Frustrating spins 1 on a triangulated polyhedron with 9 vertices

All 9 sites have spin s = 1. H = Σ J Sᵢ·Sⱼ over 21 bonds:
J = 1 on 1–2, 1–5, 1–9, 2–3, 2–4, 2–8, 3–7, 4–5, 4–7, 5–6, 6–7, 6–9, 7–8, 8–9
J = x on 2–5, 2–9, 3–4, 3–8, 5–7, 5–9, 7–9
As x rises from 0, bound the first point x* at which the ground state's total spin changes.

Bounds are rounded outwards (lower ones down, upper ones up), and the intercepts and slopes of the states' lines are rounded up.

Write H = A + xB. For x ≤ 0, Lieb–Mattis applies to the sublattices {1,3,4,6,8} and {2,5,7,9}, of spins 5×1 = 5 and 4×1 = 4, so S = 1. Let E be the lowest energy with S = 1, and F that of the other 9 sectors. Certified diagonalization (0.5 s) gives, at x = 0:
S | multiplets | energy ≥ | slope ⟨B⟩ ≤
0 | 232 | −15.571 | 4.364
1 | 603 | −17.519 | 6.535
2 | 750 | −16.149 | 6.465
3 | 672 | −14.061 | 6.417
4 | 468 | −11.237 | 6.413
The 5 sectors left out have energy ≥ −7.665.

Split B into solvable pieces, with S(…) summing spins:
  0.5 S(2,7)·S(5,9) ≥ −0.5×2×(2 + 1) = −3
  0.25 S(2,5,9)² ≥ 0; likewise S(5,7,9)²
  S₃·S(4,8) ≥ −1×(2 + 1) = −3
Pairs in several pieces get their full J: 2×0.5 = 1 on 2–5, 5–9 (and pairs equivalent by symmetry). Subtract the squares' s(s+1) terms, 1.5×2 = 3. So B ≥ −3 − 3 − 3 = −9. By Weyl, F ≥ −16.149 − 9x while E's state at x = 0 gives E ≤ −17.518 + 6.535x, so x* ≥ 1.369/15.535 ≥ 0.0881.

E and F are concave, so they lie above their chords and below their states' lines ⟨A⟩ + x⟨B⟩. The spin holds while one of E's lines is under F's chords, and has changed once one of F's lines is under E's chords.
x = 2: E ≥ −18.637 with line −4.929 − 6.853x, and F ≥ −18.496 (S = 2) with line −4.562 − 6.966x.
  −17.518 + 6.535x minus F's chord is −1.369 at 0 and 14.048 at 2, so x* ≥ 2×1.369/15.417 ≥ 0.17.
x = 1: E ≥ −13.308 with line −10.992 − 2.315x, and F ≥ −13.034 (S = 0) with line −12.279 − 0.754x.
  −17.518 + 6.535x minus F's chord is −1.369 at 0 and 2.051 at 1, so x* ≥ 1×1.369/3.42 ≥ 0.40.
x = 0.5: E ≥ −14.416 with line −17.213 + 5.597x, and F ≥ −13.742 (S = 0) with line −15.234 + 2.986x.
  [0, 0.5] is safe: at worst, at 0.5, −14.414 < −13.742.
  −17.213 + 5.597x minus F's chord is −0.6725 at 0.5 and 1.418 at 1, so x* ≥ 0.5 + 0.5×0.6725/2.0905 ≥ 0.66.
x = 0.8: E ≥ −13.176 with line −14.383 + 1.51x, and F ≥ −13.074 (S = 0) with line −14.006 + 1.168x.
  [0.5, 0.8] is safe: at worst, where two of E's lines meet at 2.83/4.087, −13.337 < −13.314.
  −14.383 + 1.51x minus F's chord is −0.101 at 0.8 and 0.161 at 1, so x* ≥ 0.8 + 0.2×0.101/0.262 ≥ 0.87.
x = 0.9: E ≥ −13.1459 with line −12.4253 − 0.8006x, and F ≥ −13.0047 (S = 0) with line −13.1764 + 0.191x.
  [0.8, 0.9] is safe: at worst, where two of E's lines meet at 1.9577/2.3106, −13.103 < −13.042.
  [0.9, 1] is safe: at worst, at 0.9, −13.145 < −13.005.
  −10.992 − 2.315x minus F's chord is −0.273 at 1 and 2.874 at 2, so x* ≥ 1 + 1×0.273/3.147 ≥ 1.08.
x = 1.5: E ≥ −15.4566 with line −6.9753 − 5.6541x, and F ≥ −15.1445 (S = 2) with line −5.6677 − 6.3177x.
  −10.992 − 2.315x minus F's chord is −0.273 at 1 and 0.68 at 1.5, so x* ≥ 1 + 0.5×0.273/0.953 ≥ 1.14.
x = 1.2: E ≥ −13.9679 with line −9.0219 − 4.1216x, and F ≥ −13.3958 (S = 2) with line −7.2342 − 5.1346x.
  [1, 1.2] is safe: at worst, at 1, −13.307 < −13.034.
  [1.2, 1.5] is safe: at worst, at 1.5, −15.456 < −15.145.
  [1.5, 2] is safe: at worst, where two of E's lines meet at 2.0463/1.1989, −16.625 < −16.531.

So S = 1 for every x up to 2, and x* is larger, if it exists. Classical spins start to cant near 0.551. Further diagonalization finds a ground state with S = 1 at x = 3, 5 and 10.